Squares of spin sums for a Heisenberg magnet on a graph of seven sites and eleven bonds

Site i has spin sᵢ and spin vector Sᵢ (ħ = 1). Enclose the lowest eigenvalue E₀ of
  (a) H = S₁·S₂ + S₁·S₃ + S₂·S₃ + 3S₂·S₄ + S₂·S₅ + S₃·S₅ + S₃·S₆ + S₃·S₇ + S₄·S₅ + S₅·S₇ + 3S₆·S₇, with all spins 5/2
  (b) H = S₁·S₂ + S₁·S₃ + S₂·S₃ + S₂·S₄ + S₂·S₅ + S₃·S₅ + S₃·S₆ + S₃·S₇ + S₄·S₅ + S₅·S₇ + S₆·S₇, with spin 3/2 on sites 1, 3 and 7; 5/2 on sites 2, 4, 5 and 6

Bounds are rounded outwards (lower ones down, upper ones up). Percentages come from the rounded numbers as printed, and those for product states are rounded up.

(a) Each Sᵢ² is a number, so any diagonal may be added to the matrix of couplings. The diagonal (1, 4, 2, 3, 5/2, 7/2, 7/2) makes it positive semidefinite:
  2H + S₁² + 4S₂² + 2S₃² + 3S₄² + (5/2)S₅² + (7/2)S₆² + (7/2)S₇² = (S₁ + S₂ + S₃)² + (1/3)(3S₂ + 3S₄ + S₅)² + (1/14)(2S₃ + 7S₆ + 6S₇)² + (1/35)(5S₃ + 7S₅ + S₇)² + (1/90)(8S₅ + 9S₇)² + (1/18)S₅².
So E₀ ≥ −[35/4 + 4·(35/4) + 2·(35/4) + 3·(35/4) + (5/2)·(35/4) + (7/2)·(35/4) + (7/2)·(35/4)]/2 = −1365/16 = −85.3125. Not every square can vanish:
  (S₁ + S₂ + S₃)² ≥ 3/4, as its spin is at least 1/2.
  (3S₂ + 3S₄ + S₅)² ≥ 23/4. With A = S₂ + S₄ and B = S₅ it equals 3(A + B)² + 6A² − 2B², which is least when A + B, A and B have the spins 3/2, 1 and 5/2.
  (8S₅ + 9S₇)² ≥ 35/4. With A = S₅ and B = S₇ it equals 72(A + B)² − 8A² + 9B², which is least when the spins are 0, 5/2 and 5/2.
  S₅² ≥ 35/4, as its spin is at least 5/2.
This adds [3/4 + (1/3)·(23/4) + (1/90)·(35/4) + (1/18)·(35/4)]/2, and E₀ ≥ −1339/16 = −83.6875.

For an upper bound, take coherent spins in a plane, with sites 1 to 7 at 0°, 240°, 120°, 60°, 300°, 300°, 120°. Each bond gives its coupling times sᵢsⱼ times a cosine. Leaving out any zeros, ⟨H⟩ = (25/4)·(−1/2) + (25/4)·(−1/2) + (25/4)·(−1/2) + (75/4)·(−1) + (25/4)·(1/2) + (25/4)·(−1) + (25/4)·(−1) + 25/4 + (25/4)·(−1/2) + (25/4)·(−1) + (75/4)·(−1) = −475/8 = −59.375. For classical vectors of lengths sᵢ the same identity gives H ≥ −975/16, so no product state is more than 2.7% deeper.

To do better, take the state with
  S₁ + S₅ + S₆ (spin 15/2) and S₃ + S₇ (spin 5) coupled to spin 5/2 up, with scalar product −85/2 and ⟨S₁ᶻ⟩ = ⟨S₅ᶻ⟩ = ⟨S₆ᶻ⟩ = 85/42, ⟨S₃ᶻ⟩ = ⟨S₇ᶻ⟩ = −25/14
  the singlet S₂·S₄ = −35/4
In a group of sites at its largest spin p, Sᵢ acts as sᵢ/p times the group's spin, and an inner bond gives sᵢsⱼ. The moments follow from a rule: if spins p and q are coupled to total spin S with Sᶻ = S, the first has the mean z component [S(S+1) + p(p+1) − q(q+1)]/(2S + 2). A bond between separate factors of the state gives ⟨Sᵢᶻ⟩⟨Sⱼᶻ⟩. This gives ⟨H⟩ = −85/12 + 3·(−35/4) − 85/12 − 85/12 + 25/4 − 85/12 + 3·(−85/12) = −835/12 ≤ −69.5833.

Hence −83.6875 ≤ E₀ ≤ −69.5833, a gap of 20% of the trial energy's depth below the spectrum's mean (at 0).

(b) The diagonal (2, 3/2, 3, 3/2, 2, 1, 5/2) makes the couplings positive semidefinite:
  2H + 2S₁² + (3/2)S₂² + 3S₃² + (3/2)S₄² + 2S₅² + S₆² + (5/2)S₇² = (S₃ + S₆ + S₇)² + (1/6)(2S₅ + 3S₇)² + (1/2)(2S₁ + S₂ + S₃)² + (1/6)(S₂ + 3S₃ + 2S₅)² + (1/6)(2S₂ + 3S₄ + 2S₅)² + (1/6)S₂².
So E₀ ≥ −[2·(15/4) + (3/2)·(35/4) + 3·(15/4) + (3/2)·(35/4) + 2·(35/4) + 35/4 + (5/2)·(15/4)]/2 = −645/16 = −40.3125. Also
  (S₃ + S₆ + S₇)² ≥ 3/4, as its spin is at least 1/2.
  (2S₅ + 3S₇)² ≥ 23/4. With A = S₅ and B = S₇ it equals 6(A + B)² − 2A² + 3B², which is least when the spins are 1, 5/2 and 3/2.
  (2S₁ + S₂ + S₃)² ≥ 3. With A = S₁ and B = S₂ + S₃ it equals 2(A + B)² + 2A² − B², which is least when the spins are 1/2, 3/2 and 2.
  (2S₂ + 3S₄ + 2S₅)² ≥ 27/4. With A = S₂ + S₅ and B = S₄ it equals 6(A + B)² − 2A² + 3B², which is least when the spins are 1/2, 3 and 5/2.
  S₂² ≥ 35/4, as its spin is at least 5/2.
This adds [3/4 + (1/6)·(23/4) + (1/2)·3 + (1/6)·(27/4) + (1/6)·(35/4)]/2, and E₀ ≥ −449/12 ≥ −37.4167.

For an upper bound, take coherent spins in a plane, with sites 1 to 7 at 0°, 150°, 240°, 270°, 30°, 30°, 210°. Then ⟨H⟩ = (15/4)·(−√3/2) + (9/4)·(−1/2) + (25/4)·(−1/2) + (25/4)·(−1/2) + (15/4)·(−√3/2) + (15/4)·(−√3/2) + (9/4)·(√3/2) + (25/4)·(−1/2) + (15/4)·(−1) + (15/4)·(−1) = −18 − 9√3/2 ≤ −25.7942. For classical vectors the same identity gives H ≥ −435/16, so no product state is more than 5.5% deeper.

To do better, take the state with
  S₁ + S₄ (spin 4) and S₂ coupled to spin 3/2 down, with scalar product −25/2 and ⟨S₁ᶻ⟩ = −9/8, ⟨S₂ᶻ⟩ = 3/2, ⟨S₄ᶻ⟩ = −15/8
  S₅ + S₆ (spin 5) and S₃ + S₇ (spin 3) coupled to spin 2 up, with scalar product −18 and ⟨S₃ᶻ⟩ = ⟨S₇ᶻ⟩ = −1, ⟨S₅ᶻ⟩ = ⟨S₆ᶻ⟩ = 2
This gives ⟨H⟩ = −75/16 + (−9/8)·(−1) + (3/2)·(−1) − 125/16 + (3/2)·2 − 9/2 − 9/2 + 9/4 + (−15/8)·2 − 9/2 − 9/2 = −235/8 = −29.375.

Hence −37.4167 ≤ E₀ ≤ −29.375, a gap of 27% of the trial energy's depth below the spectrum's mean (at 0).